Temple and Schur bounds for Cu₃Mn₂ as a strip of 3 edge-sharing triangles

Sites 1, 3 are Mn²⁺ (s = 5/2); sites 2, 4, 5 are Cu²⁺ (s = 1/2). H = Σ J Sᵢ·Sⱼ over 7 bonds (model values, cm⁻¹):
J = 20 on 3–5
J = −18 on 4–5
J = 11 on 3–4
J = 10 on 1–2, 2–3, 2–4
J = 1 on 1–3
Bound E(S), the lowest energy of total spin S, and find the ground state's spin.

Bounds are rounded outwards (lower ones down, upper ones up), and the squared elements w and the terms of Schur's sum are rounded up. Errors and differences come from the printed numbers.

With S(…) summing spins, H is H₀ = 20 S₃·S₅ + 11 S(3,5)·S₄ + S₁·S(3,4,5) + 10 S(1,3,4,5)·S₂ plus V = −S₁·S₄ − S₁·S₅ − 10 S₂·S₅ − 29 S₄·S₅. If S(3,5), S(3,4,5) and S(1,3,4,5) have spins a, b and c, H₀ has Kambe's levels ε = 4.5 a(a+1) + 5 b(b+1) − 4.5 c(c+1) + 5 S(S+1) − 107.25. Piece by piece,
  −S₁·S₄ ≥ −(5/2)×(1/2) = −1.25
  −S₁·S₅ ≥ −(5/2)×(1/2) = −1.25
  −10 S₂·S₅ ≥ −10×(1/2)×(1/2) = −2.5
  −29 S₄·S₅ ≥ −29×(1/2)×(1/2) = −7.25
So V ≥ −1.25 − 1.25 − 2.5 − 7.25 = −12.25.

By Weyl, a sector's nth level is at least its nth ε − 12.25; ρ is this bound for n = 2. Its first Kambe state has ⟨H⟩ = η ≥ E, where each bond of V adds J × projection factors × the dot product of the groups it joins. V's squared elements w to other states follow from 6j symbols, and only nonzero ones are listed. Temple gives E ≥ η − Σw/(ρ − η) if η < ρ. The Schur complement gives E ≥ L if L < ρ and Σ w/(ε − 12.25 − L) ≤ η − L.

S = 7/2, 8 multiplets: (a, b, c) = (2, 3/2, 4) at ε = −72.75, (2, 5/2, 4) at −47.75, (2, 3/2, 3) at −36.75, (3, 5/2, 4) at −20.75, …
  η = −72.75 − 1×(−1/5)×(15/4) − 1×(−1/5)×(15/4) − 10×(−3/40)×(−5/2) − 29×(−1/6)×(−3/2) = −80.375, and ρ = −60.
  To (2, 5/2, 4) at −47.75: w = (−48×1 − 8×1 + 10)²×1/1152 < 1.837
  To (2, 3/2, 3) at −36.75: w = 10²×27/1280 < 2.11
  To (3, 5/2, 4) at −20.75: w = (−8×1 + 10)²×35/1152 < 0.1216
  To (2, 5/2, 3) at −11.75: w = 10²×1/5760 < 0.01737
  To (3, 5/2, 3) at 15.25: w = 10²×7/1152 < 0.6077
  Temple: E ≥ −80.375 − 4.69367/20.375 ≥ −80.606.
  Schur: L = −80.542 works, as 1.837/20.542 + 2.11/31.542 + 0.1216/47.542 + 0.01737/56.542 + 0.6077/83.542 ≤ 0.0895 + 0.0669 + 0.0026 + 0.0004 + 0.0073 = 0.1667 ≤ 0.167.

S = 5/2, 8 multiplets: (a, b, c) = (2, 3/2, 3) at ε = −71.75, (2, 5/2, 3) at −46.75, (2, 3/2, 2) at −44.75, (2, 5/2, 2) at −19.75, …
  η = −71.75 − 1×(−1/5)×(−1/4) − 1×(−1/5)×(−1/4) − 10×(−7/120)×(−2) − 29×(−1/6)×(−3/2) = −1204/15, between −80.2667 and −80.2666, and ρ = −59.
  To (2, 5/2, 3) at −46.75: w = (−36×1 − 6×1 + 10)²×1/600 < 1.707
  To (2, 3/2, 2) at −44.75: w = 10²×8/225 < 3.556
  To (2, 5/2, 2) at −19.75: w = 10²×1/1800 < 0.05556
  To (3, 5/2, 3) at −19.75: w = (−6×1 + 10)²×7/120 < 0.9334
  To (3, 5/2, 2) at 7.25: w = 10²×7/360 < 1.945
  Temple: E ≥ −80.2667 − 8.19696/21.2666 ≥ −80.653.
  Schur: L = −80.544 works, as 1.707/21.544 + 3.556/23.544 + 0.05556/48.544 + 0.9334/48.544 + 1.945/75.544 ≤ 0.0793 + 0.1511 + 0.0012 + 0.0193 + 0.0258 = 0.2767 ≤ 0.2773.

S = 3/2, 8 multiplets: (a, b, c) = (2, 3/2, 2) at ε = −69.75, (2, 3/2, 1) at −51.75, (2, 5/2, 2) at −44.75, (2, 5/2, 1) at −26.75, …
  η = −69.75 − 1×(−1/5)×(−13/4) − 1×(−1/5)×(−13/4) − 10×(−1/60)×(−3/2) − 29×(−1/6)×(−3/2) = −78.55, and ρ = −64.
  To (2, 3/2, 1) at −51.75: w = 10²×63/1600 = 3.9375
  To (2, 5/2, 2) at −44.75: w = (−24×1 − 4×1 + 10)²×1/400 = 0.81
  To (2, 5/2, 1) at −26.75: w = 10²×1/800 = 0.125
  To (3, 5/2, 2) at −17.75: w = (−4×1 + 10)²×7/80 = 3.15
  To (3, 5/2, 1) at 0.25: w = 10²×7/160 = 4.375
  Temple: E ≥ −78.55 − 12.3975/14.55 ≥ −79.403.
  Schur: L = −78.983 works, as 3.9375/14.983 + 0.81/21.983 + 0.125/39.983 + 3.15/48.983 + 4.375/66.983 ≤ 0.2628 + 0.0369 + 0.0032 + 0.0644 + 0.0654 = 0.4327 ≤ 0.433.

Diagonalization certifies −80.491321 ≤ E(7/2) ≤ −80.491320. Errors from that upper end, relative to η − E ≈ −80.375 + 80.49132 = 0.11632, with Schur and Ritz keeping the lowest Kambe states exactly:
  Weyl: ≥ −85 (3876%)
  Temple: ≥ −80.606 (98.6%)
  1 state: ≥ −80.542 (44%), ≤ −80.375 (100%)
  2 states: ≥ −80.505 (12%), ≤ −80.426 (56%)
  3 states: ≥ −80.4932 (1.6%), ≤ −80.4849 (5.5%)
  5 states: ≥ −80.4926 (1.1%), ≤ −80.4866 (4.1%)
  7 states: ≥ −80.491321 (<0.01%), ≤ −80.491308 (0.010%)
Second-order perturbation theory, −80.375 − 1.837/25 − 2.11/36 − 0.1216/52 − 0.01737/61 − 0.6077/88 ≈ −80.517, is too low by 22% of η − E.

For other spins Weyl gives E(1/2) ≥ −79 from (2, 3/2, 1), E(9/2) ≥ −60 from (2, 5/2, 5), E(11/2) ≥ −5 from (2, 5/2, 5), and no less for the rest. That leaves S = 5/2 and 7/2 open. With every sector diagonalized, E(7/2) ≤ −80.49132 and any other spin has E ≥ −80.4618, so 7/2 is lowest, by at least 0.02952 cm⁻¹.